Checking a proposed bound for the Majorana–Hubbard model on a graph of six sites and eight bonds

The γᵢ are Hermitian, with γᵢγⱼ + γⱼγᵢ = 2δᵢⱼ, and act on 8 states, of both fermion parities. A string is a Hermitian product such as iγ₁γ₂, and squares to 1. A bound on the lowest eigenvalue E₀ is claimed by adding the numbered lines. Is the proof sound, and is the claim true?
  (a) H = −2iγ₁γ₂ − 2iγ₁γ₃ − 2iγ₂γ₄ − 2iγ₃γ₄ − 2iγ₃γ₅ − 2iγ₃γ₆ − 2iγ₄γ₅ − 2iγ₄γ₆ + 3γ₁γ₂γ₃γ₄
    (1) −2iγ₁γ₃ − 2iγ₂γ₄ + 3γ₁γ₂γ₃γ₄ ≥ −3, as the strings commute, and their product keeps the three terms from all being negative
    (2) −2iγ₁γ₂ ≥ −2
    (3) −2iγ₃γ₄ − 2iγ₃γ₅ − 2iγ₄γ₅ ≥ −2√3, as these anticommute
    (4) −2iγ₃γ₆ − 2iγ₄γ₆ ≥ −2√2, as these anticommute
    Claim: E₀ ≥ −5 − 2√2 − 2√3
  (b) H = iγ₁γ₂ − 2iγ₁γ₃ − 2iγ₂γ₄ − 2iγ₃γ₄ − 2iγ₃γ₅ − 2iγ₃γ₆ − 2iγ₄γ₅ − 2iγ₄γ₆ − γ₁γ₂γ₃γ₄
    (1) −2iγ₁γ₃ − 2iγ₂γ₄ − γ₁γ₂γ₃γ₄ ≥ −3, as one term is frustrated
    (2) iγ₁γ₂ ≥ −1
    (3) −2iγ₃γ₄ − 2iγ₃γ₅ − 2iγ₄γ₅ ≥ −2√3, as these anticommute
    (4) −2iγ₃γ₆ − 2iγ₄γ₆ ≥ −2√2, as these anticommute
    Claim: E₀ ≥ −4 − 2√2 − 2√3
  (c) H = 3iγ₁γ₂ + 3iγ₁γ₃ + 3iγ₂γ₄ + 3iγ₃γ₄ + 3iγ₃γ₅ + 3iγ₃γ₆ + 3iγ₄γ₅ + 3iγ₄γ₆ − γ₁γ₂γ₃γ₄
    (1) 3iγ₁γ₃ + 3iγ₂γ₄ − γ₁γ₂γ₃γ₄ ≥ −5, as one term is frustrated
    (2) 3iγ₁γ₂ ≥ −3
    (3) 3iγ₃γ₄ + 3iγ₃γ₅ + 3iγ₄γ₅ ≥ −3√3, as these anticommute
    (4) 3iγ₃γ₆ + 3iγ₄γ₆ ≥ −3√2, as these anticommute
    Claim: E₀ ≥ −8 − 3√2 − 3√3

Proved bounds are rounded outwards (lower ones down, upper ones up). Percentages come from the rounded numbers as printed.

(a) Line by line:
(1) (−iγ₁γ₃)(−iγ₂γ₄) = γ₁γ₂γ₃γ₄, so when the first two terms are negative the third is positive. The cheapest term to give up leaves −3.
(2) (−2iγ₁γ₂)² = 4, so the minimum is −2.
(3) (−2iγ₃γ₄ − 2iγ₃γ₅ − 2iγ₄γ₅)² = 12, so the minimum is −2√3.
(4) (−2iγ₃γ₆ − 2iγ₄γ₆)² = 8, so the minimum is −2√2.
The left sides add up to H. So the proof is sound, and E₀ ≥ −5 − 2√2 − 2√3 ≥ −11.2926.

For an upper bound, start from the state with iγ₁γ₂ = iγ₄γ₅ = iγ₃γ₆ = 1. With c = cos θ and s = sin θ, U = exp(iθG/2) has U†PU = cP + i·sPG if P anticommutes with G. Apply U in turn for
  G = iγ₃γ₅, c₁ = 3/5, s₁ = 4/5
  G = iγ₁γ₆, c₂ = 40/41, s₂ = 9/41
Only products of the fixed strings have nonzero means in the starting state, so ⟨iγ₁γ₂⟩ = c₂ = 40/41, ⟨iγ₁γ₃⟩ = c₁s₂ = 27/205, ⟨iγ₂γ₄⟩ = ⟨iγ₃γ₅⟩ = ⟨iγ₄γ₆⟩ = 0, ⟨iγ₃γ₄⟩ = s₁ = 4/5, ⟨iγ₃γ₆⟩ = c₁c₂ = 24/41, ⟨iγ₄γ₅⟩ = c₁ = 3/5, ⟨γ₁γ₂γ₃γ₄⟩ = −s₁c₂ = −32/41. This gives ⟨H⟩ = −2·(40/41) − 2·(27/205) − 2·(4/5) − 2·(24/41) − 2·(3/5) + 3·(−32/41) = −1748/205 ≤ −8.5268.

Hence −11.2926 ≤ E₀ ≤ −8.5268, a gap of 32% of the trial energy's depth below the spectrum's mean (at 0). Numerically (uncertified) E₀ ≈ −8.6014, so the lower bound has 97% of the slack.

(b) Line by line:
(1) (−iγ₁γ₃)(−iγ₂γ₄) = γ₁γ₂γ₃γ₄, so when the first two terms are negative the third is negative too. The least value is −5, not −3.
(2) (iγ₁γ₂)² = 1, so the minimum is −1.
(3) (−2iγ₃γ₄ − 2iγ₃γ₅ − 2iγ₄γ₅)² = 12, so the minimum is −2√3.
(4) (−2iγ₃γ₆ − 2iγ₄γ₆)² = 8, so the minimum is −2√2.
The left sides add up to H. With line (1) corrected, the argument proves only E₀ ≥ −5 − 1 − 2√3 − 2√2 = −6 − 2√2 − 2√3 ≥ −12.2926, against the claimed −4 − 2√2 − 2√3 ≈ −10.2925.

For an upper bound, start from the state with iγ₁γ₂ = −1, iγ₄γ₅ = iγ₃γ₆ = 1. Apply U in turn for
  G = iγ₄γ₆, c₁ = 4/5, s₁ = −3/5
  G = iγ₁γ₄, c₂ = 4/5, s₂ = 3/5
  G = iγ₁γ₆, c₃ = 12/13, s₃ = 5/13
Then ⟨iγ₁γ₂⟩ = −c₂c₃ = −48/65, ⟨iγ₁γ₃⟩ = −s₁s₂c₃ + c₁s₃ = 16/25, ⟨iγ₂γ₄⟩ = s₂ = 3/5, ⟨iγ₃γ₄⟩ = −s₁c₂ = 12/25, ⟨iγ₃γ₅⟩ = ⟨iγ₄γ₆⟩ = 0, ⟨iγ₃γ₆⟩ = c₁c₃ + s₁s₂s₃ = 3/5, ⟨iγ₄γ₅⟩ = c₁c₂ = 16/25, ⟨γ₁γ₂γ₃γ₄⟩ = −s₁c₃ + c₁s₂s₃ = 48/65. This gives ⟨H⟩ = −48/65 − 2·(16/25) − 2·(3/5) − 2·(12/25) − 2·(3/5) − 2·(16/25) − 48/65 = −2404/325 ≤ −7.3969. That does not contradict the claim.

On any set of mutually anticommuting strings P, Σ⟨P⟩² ≤ 1, because the operator Σ⟨P⟩P has the mean Σ⟨P⟩² and squares to that same number. These inequalities can be added with weights. The weighted sets
  1 × {iγ₁γ₂, iγ₁γ₃}
  2 × {iγ₁γ₃, iγ₃γ₄, iγ₃γ₅, iγ₃γ₆}
  1 × {iγ₃γ₅, iγ₃γ₆, γ₁γ₂γ₃γ₄}
  3 × {iγ₂γ₄, iγ₃γ₄, iγ₄γ₅, iγ₄γ₆}
add up to ⟨iγ₁γ₂⟩² + 3⟨iγ₁γ₃⟩² + 3⟨iγ₂γ₄⟩² + 5⟨iγ₃γ₄⟩² + 3⟨iγ₃γ₅⟩² + 3⟨iγ₃γ₆⟩² + 3⟨iγ₄γ₅⟩² + 3⟨iγ₄γ₆⟩² + ⟨γ₁γ₂γ₃γ₄⟩² ≤ 7. By Cauchy–Schwarz, with each squared coupling divided by its coefficient in that sum,
  ⟨H⟩² ≤ 7·(1 + 4/3 + 4/3 + 4/5 + 4/3 + 4/3 + 4/3 + 4/3 + 1) = 378/5,
so E₀ ≥ −8.6949. The claim is true, though its proof was not sound.

Hence −8.6949 ≤ E₀ ≤ −7.3969, a gap of 18% of the trial energy's depth below the spectrum's mean (at 0). Numerically E₀ ≈ −7.7321, so the lower bound has 74% of the slack.

(c) Line by line:
(1) (iγ₁γ₃)(iγ₂γ₄) = γ₁γ₂γ₃γ₄, so when the first two terms are negative the third is negative too. The least value is −7, not −5.
(2) (3iγ₁γ₂)² = 9, so the minimum is −3.
(3) (3iγ₃γ₄ + 3iγ₃γ₅ + 3iγ₄γ₅)² = 27, so the minimum is −3√3.
(4) (3iγ₃γ₆ + 3iγ₄γ₆)² = 18, so the minimum is −3√2.
The left sides add up to H. With line (1) corrected, the argument proves only E₀ ≥ −7 − 3 − 3√3 − 3√2 = −10 − 3√2 − 3√3 ≥ −19.4388, against the claimed −8 − 3√2 − 3√3 ≈ −17.4388.

For an upper bound, start from the state with iγ₁γ₂ = iγ₃γ₅ = iγ₄γ₆ = −1. Apply U in turn for
  G = iγ₂γ₃, c₁ = 15/17, s₁ = 8/17
  G = iγ₁γ₄, c₂ = 15/17, s₂ = −8/17
Then ⟨iγ₁γ₂⟩ = −c₁c₂ = −225/289, ⟨iγ₁γ₃⟩ = −s₁c₂ = −120/289, ⟨iγ₂γ₄⟩ = c₁s₂ = −120/289, ⟨iγ₃γ₄⟩ = s₁s₂ = −64/289, ⟨iγ₃γ₅⟩ = −c₁ = −15/17, ⟨iγ₃γ₆⟩ = ⟨iγ₄γ₅⟩ = ⟨γ₁γ₂γ₃γ₄⟩ = 0, ⟨iγ₄γ₆⟩ = −c₂ = −15/17. This gives ⟨H⟩ = 3·(−225/289) + 3·(−120/289) + 3·(−120/289) + 3·(−64/289) + 3·(−15/17) + 3·(−15/17) = −3117/289 ≤ −10.7854. That does not contradict the claim.

The weighted sets
  3 × {iγ₁γ₂, iγ₁γ₃}
  1 × {iγ₁γ₂, iγ₂γ₄}
  4 × {iγ₁γ₃, iγ₃γ₄, iγ₃γ₅, iγ₃γ₆}
  2 × {iγ₃γ₅, iγ₃γ₆, γ₁γ₂γ₃γ₄}
  6 × {iγ₂γ₄, iγ₃γ₄, iγ₄γ₅, iγ₄γ₆}
add up to 4⟨iγ₁γ₂⟩² + 7⟨iγ₁γ₃⟩² + 7⟨iγ₂γ₄⟩² + 10⟨iγ₃γ₄⟩² + 6⟨iγ₃γ₅⟩² + 6⟨iγ₃γ₆⟩² + 6⟨iγ₄γ₅⟩² + 6⟨iγ₄γ₆⟩² + 2⟨γ₁γ₂γ₃γ₄⟩² ≤ 16. By Cauchy–Schwarz,
  ⟨H⟩² ≤ 16·(9/4 + 9/7 + 9/7 + 9/10 + 9/6 + 9/6 + 9/6 + 9/6 + 1/2) = 6844/35,
so E₀ ≥ −13.9837. The claim is true, though its proof was not sound.

Hence −13.9837 ≤ E₀ ≤ −10.7854, a gap of 30% of the trial energy's depth below the spectrum's mean (at 0). Numerically E₀ ≈ −11.1941, so the lower bound has 87% of the slack.